Bound states of a network with three attractive vertices and two leads

The wires are AC, BE, CF, DE, IJ of length 1; AB, AD, DG, FH, GI, HI of length 2. Half-infinite leads start at B and J. A continuous ψ has the energy ∫ψ′² + Σαψ(vertex)², with α = −1 at B and J; α = −1/2 at E; α = 0 at I; α = 1 at C, F and H; α = 2 at D; α = 3 at A and G. Count the levels λ = −κ² below the continuum, and bound them.

Bounds on λ and κ are rounded outwards (lower ones down, upper ones up), and for the supersolution κ coth κℓ is rounded down and κ/sinh κℓ up. Percentages and factors come from the printed bounds, and are rounded up.

For given vertex values, named after the vertices, the least energy is approached with ψ linear on the wires and nearly constant on the leads:

5A² + B²/2 + 3C² + 4D² + 3E²/2 + 5F²/2 + 4G² + 2H² + 2I² − AB − 2AC − AD − 2BE − 2CF − 2DE − DG − FH − GI − HI − 2IJ
= (1/2)(B − A − 2E)² + 3(C − A/3 − F/3)² − (1/2)(E + 2A + 2D)² + (37/6)(A + 9D/37 − 2F/37)² + (417/74)(D + 2F/139 − 37G/417)² + (597/278)(F + 2G/597 − 139H/597)² + (4723/1194)(G + 2H/4723 − 597I/4723)² + (53377/28338)(H − 14163I/53377)² + (96302/53377)(I − 53377J/96302)² − (53377/96302)J².

With two negative squares, there are exactly two negative levels.

Cutting every wire at its midpoint lowers all levels, and forcing ψ = 0 at a vertex's neighbours raises the lowest. Either way, each attractive vertex is left at the centre of a star, whose κ solves one equation.

vertex | cut star | pinned star
B | κ[1 + tanh(κ/2) + tanh(κ)] = 1, κ ≤ 0.562 | unbound: Σ1/ℓ = 3/2 ≥ 1
E | κ[2 tanh(κ/2)] = 1/2, κ ≤ 0.723 | unbound: Σ1/ℓ = 2 ≥ 1/2
J | κ[1 + tanh(κ/2)] = 1, κ ≤ 0.739 | unbound: Σ1/ℓ = 1 ≥ 1

So λ₁ ≥ −0.547. No pinned star binds, though the network does.

For given vertex values, the least energy plus κ²∫ψ² is a quadratic form. Its matrix Q has the diagonal α + κ×(leads) + Σκ coth κℓ and the off-diagonals −κ/sinh κℓ. At κ = 0.41, (κ coth κℓ, κ/sinh κℓ) is (1.055, 0.973) for ℓ = 1; (0.607, 0.449) for ℓ = 2. Rounded down and applied to (1, 5, 1, 2, 5, 1, 2, 3, 10, 21), Q gives

A: 5.269×1 − 0.449×(5 + 2) − 0.973×1 = 1.153
B: 1.072×5 − 0.449×1 − 0.973×5 = 0.046
C: 3.110×1 − 0.973×(1 + 1) = 1.164
D: 4.269×2 − 0.449×(1 + 2) − 0.973×5 = 2.326
E: 1.610×5 − 0.973×(5 + 2) = 1.239
F: 2.662×1 − 0.973×1 − 0.449×3 = 0.342
G: 4.214×2 − 0.449×(2 + 10) = 3.04
H: 2.214×3 − 0.449×(1 + 10) = 1.703
I: 2.269×10 − 0.449×(2 + 3) − 0.973×21 = 0.012
J: 0.465×21 − 0.973×10 = 0.035

Such a positive vector with no negative row (a supersolution) makes Q positive semidefinite, so λ₁ ≥ −0.1681. In general Q has one negative pivot for each level below −κ². Take the pivots from A to J.

At κ = 0.398 they are 5.26, 1.01, 2.92, 4.21, 0.422, 2.33, 4.13, 2.12, 2.11, 0.00048, and at 0.397 the negative one is J's −0.0012, so −0.15841 ≤ λ₁ ≤ −0.15760.
At κ = 0.256 they are 5.11, 0.776, 2.84, 4.06, 0.0054, 1.76, 0.418, 1.72, 1.15, −0.573, and at 0.255 the negative ones are G's −12 and J's −0.20, so −0.06554 ≤ λ₂ ≤ −0.06502.

Against those upper bounds, κ² of the deepest cut stars overstates the binding energies by at most a factor of 3.5 and a factor of 8.1, and the supersolution, with κ set just above the numerical ground state's, overstates the first by at most 6.7%.